The best shape of cluster for the t–J model on the decorated triangular lattice at n = 1/2

Spin-½ electrons move on an infinite two-dimensional lattice with sites A, B, C and D in each cell, and the operators c are projected so that no site is doubly occupied. Each cell's bonds, with the far end's cell offset in brackets, are A–B, A–C, A–D, B–A(1,0), C–A(0,1), D–A(1,1). Coordination numbers are 6 for A, and 2 for B, C and D.

  H = Σ_bonds [−t T_ij + J(S_i·S_j − (1/4) n_i n_j)],

with T_ij = Σ_σ (c†_iσ c_jσ + h.c.), n_i = n_i↑ + n_i↓ and S_i the spin at i. Here t = 1 and J = 0.5. There are n = 1/2 electrons per site, or 2 per cell, and e is the ground-state energy per site.

Which of these clusters of seven sites gives the highest lower bound on e? Sites are named by position, so B10 is site B of cell (1,0).
  (a) A00 B00 D00 A01 B01 A10 A11
  (b) A00 B00 C00 D00 A01 A10 A11
  (c) A00 B00 C00 D00 A01 C10 A11
  (d) A00 D00 A01 B01 C10 A11 C11
  (e) A00 D00 B01 C10 A11 B11 C11
  (f) A00 B00 D00 B01 C10 A11 B11
  (g) A00 B00 C00 D00 B01 C10 A11
  (h) D00 B01 C10 A11 B11 C11 D11
  (i) A00 B00 C00 D00 A01 B01 A11

Bounds are rounded outwards (lower ones down, upper ones up), and a tiny safety margin can shift even round values. Gaps come from the printed numbers.

Averaging a ground state over the lattice's symmetries keeps its energy and gives equivalent terms equal means. The equivalent sites are B ~ C ~ D. So if a cluster operator h has the same total coefficient, for each type of term, as one cell of H − μ Σ n_i, then 4e − 2μ = ⟨h⟩, which is at least the lowest level λ of h over all sectors of particle number and Sᶻ. Each bound has its own best μ, and a cluster's means refer to a mixture of the lowest states of h with the right density. A cell has six bonds, so with the sites numbered as listed, equal weights are:
cluster | bonds | shape | weight of a bond | of a site (A, B)
(a) | 12 13 26 37 45 57 | path | 1 | 1/4, 1
(b) | 12 13 14 26 35 47 | tree | 1 | 1/4, 1
(c) | 12 13 14 35 47 67 | tree | 1 | 1/3, 3/4
(d) | 12 26 34 46 56 67 | tree | 1 | 1/3, 3/4
(e) | 12 25 35 45 56 57 | tree | 1 | 1/2, 3/5
(f) | 12 13 36 46 56 67 | tree | 1 | 1/2, 3/5
(g) | 12 13 14 47 57 67 | tree | 1 | 1/2, 3/5
(h) | 14 24 34 45 46 47 | star | 1 | 1, 1/2
(i) | 12 13 14 35 47 56 67 | 6-ring, one dangling site | 6/7 | 1/3, 3/4

Upper bounds come from trial states. Uncorrelated sites, filled at random, have energy −3/64. A Fermi sea with one fixed spin direction on each site (a net spin of 0.25 per site) gives e ≤ −0.6004. Separate strips holding 8/9 of the bonds, in matrix-product states of bond dimension 120, give e ≤ −0.7339. A gap is the distance from a lower bound to −0.7339, relative to the energy −3/64 + 0.7339 ≈ 0.6870 gained over the uncorrelated sites.

Each bound is at its best μ. N lists the particle numbers in one optimal mixture, with uncertified probabilities.
cluster | equal weights | optimized weights | gap | N | seconds
(a) | −1.1142 | −1.0751 | 50% | 3 (0.25), 4 (0.75) | 0.2
(b) | −1.0892 | −1.0094 | 40% | 3 (0.31), 4 (0.69) | 0.2
(c) | −1.0775 | −1.0197 | 42% | 3 (0.42), 4 (0.58) | 0.5
(d) | −1.0424 | −0.9521 | 32% | 3 (0.410), 4 (0.577), 6 (0.009), others (0.004) | 0.4
(e) | −0.9632 | −0.8874 | 22% | 3 (0.57), 4 (0.33), 5 (0.10) | 0.3
(f) | −1.0314 | −0.9640 | 33% | 2 (0.01), 3 (0.46), 4 (0.53) | 0.4
(g) | −1.0480 | −1.0201 | 42% | 3 (0.48), 4 (0.52) | 0.2
(h) | −0.8207 | −0.8207 | 13% | 2 (0.28), 4 (0.72) | 0.2
(i) | −0.9947 | −0.9744 | 35% | 3 (0.43), 4 (0.57) | 0.3

Cluster (h) is best either way. More bonds do not settle it: (i) has 7, against 6 in (h). Reweighting helps (d) most, by 0.0903.

The weights of (a), at μ = −0.45, round to
  h = −2.14(T_12 + T_57)/2 − 3.09(T_13 + T_37)/2 − 0.77(T_26 + T_45)/2 + (S_1·S_2 + S_5·S_7)/2 + 1.6(S_1·S_3 + S_3·S_7)/2 + 0.4(S_2·S_6 + S_4·S_5)/2 − 0.22(n_1 n_2 + n_5 n_7)/2 − 0.35(n_1 n_3 + n_3 n_7)/2 − 0.18(n_2 n_6 + n_4 n_5)/2 + 0.19(n_1 + n_7)/2 + 0.26(n_4 + n_6)/2 + 0.67(n_2 + n_5)/2 + 0.68 n_3.
With 0, 1, 2, … electrons the lowest levels are about 0.00, −2.10, −3.20, −3.402, −3.400, −3.07, −2.24, −0.32. The proved minimum gives e ≥ [−3.4025 − 0.45 × 2]/4 ≥ −1.0757. A separate certificate, not shown, has less rounded coefficients, and its own minimum over all particle numbers gives −1.0751.

The weights of (e), at μ = 0.11, round to
  h = −0.32 T_12 − 1.35 T_25 − 4.33(T_35 + T_45 + T_56 + T_57)/4 + 0.48 S_1·S_2 + 0.95 S_2·S_5 + 1.57(S_3·S_5 + S_4·S_5 + S_5·S_6 + S_5·S_7)/4 − 0.35 n_1 n_2 − 0.23 n_2 n_5 − 0.17(n_3 n_5 + n_4 n_5 + n_5 n_6 + n_5 n_7)/4 + 0.25 n_1 − 0.36 n_5 + 0.4 n_2 − 0.73(n_3 + n_4 + n_6 + n_7)/4.
The levels are about 0.00, −2.76, −3.766, −3.769, −3.770, −3.770, −3.746, −2.34. The proved minimum gives e ≥ [−3.7701 + 0.11 × 2]/4 ≥ −0.8876. A separate certificate with less rounded coefficients gives −0.8874.

For (h) the weights, at μ = 0.19, round to
  h = −6(T_14 + T_24 + T_34 + T_45 + T_46 + T_47)/6 + 3(S_1·S_4 + S_2·S_4 + S_3·S_4 + S_4·S_5 + S_4·S_6 + S_4·S_7)/6 − 0.75(n_1 n_4 + n_2 n_4 + n_3 n_4 + n_4 n_5 + n_4 n_6 + n_4 n_7)/6 − 0.19 n_4 − 0.57(n_1 + n_2 + n_3 + n_5 + n_6 + n_7)/6.
The levels are about 0.00, −2.59, −3.664, −3.654, −3.662, −3.632, −3.627, −2.51. The proved minimum gives e ≥ [−3.6638 + 0.19 × 2]/4 ≥ −0.8210. A separate certificate with less rounded coefficients gives −0.8207.

The gap 0.0868 of (h) splits among the terms of H by the difference of their uncertified means:
term | coefficient per site | mean in the bound | in the best trial state | part of the gap
T_ij | −1.5 | 0.4828 | 0.4224 | 0.091
S_i·S_j | 0.75 | −0.0708 | −0.0730 | −0.002
n_i n_j | −0.1875 | 0.2315 | 0.2439 | −0.002

Two shapes can share H, each adding its own λ. Pairing (h) with (a), (b), (c), (d), (e), (f), (g) or (i) gains nothing at this precision.

Result: −0.8207 ≤ e ≤ −0.7339, a gap of 13%. The lower bound comes from the separate certificate for cluster (h). The best mean-field energy found, −0.6004, is too high by 0.1335 to 0.2203.

With J tripled, the optimized bounds become (a) −1.3221, (b) −1.2380, (c) −1.2599, (d) −1.1913, (e) −1.1274, (f) −1.2126, (g) −1.2744, (h) −1.0808 and (i) −1.1955, so the lead is unchanged.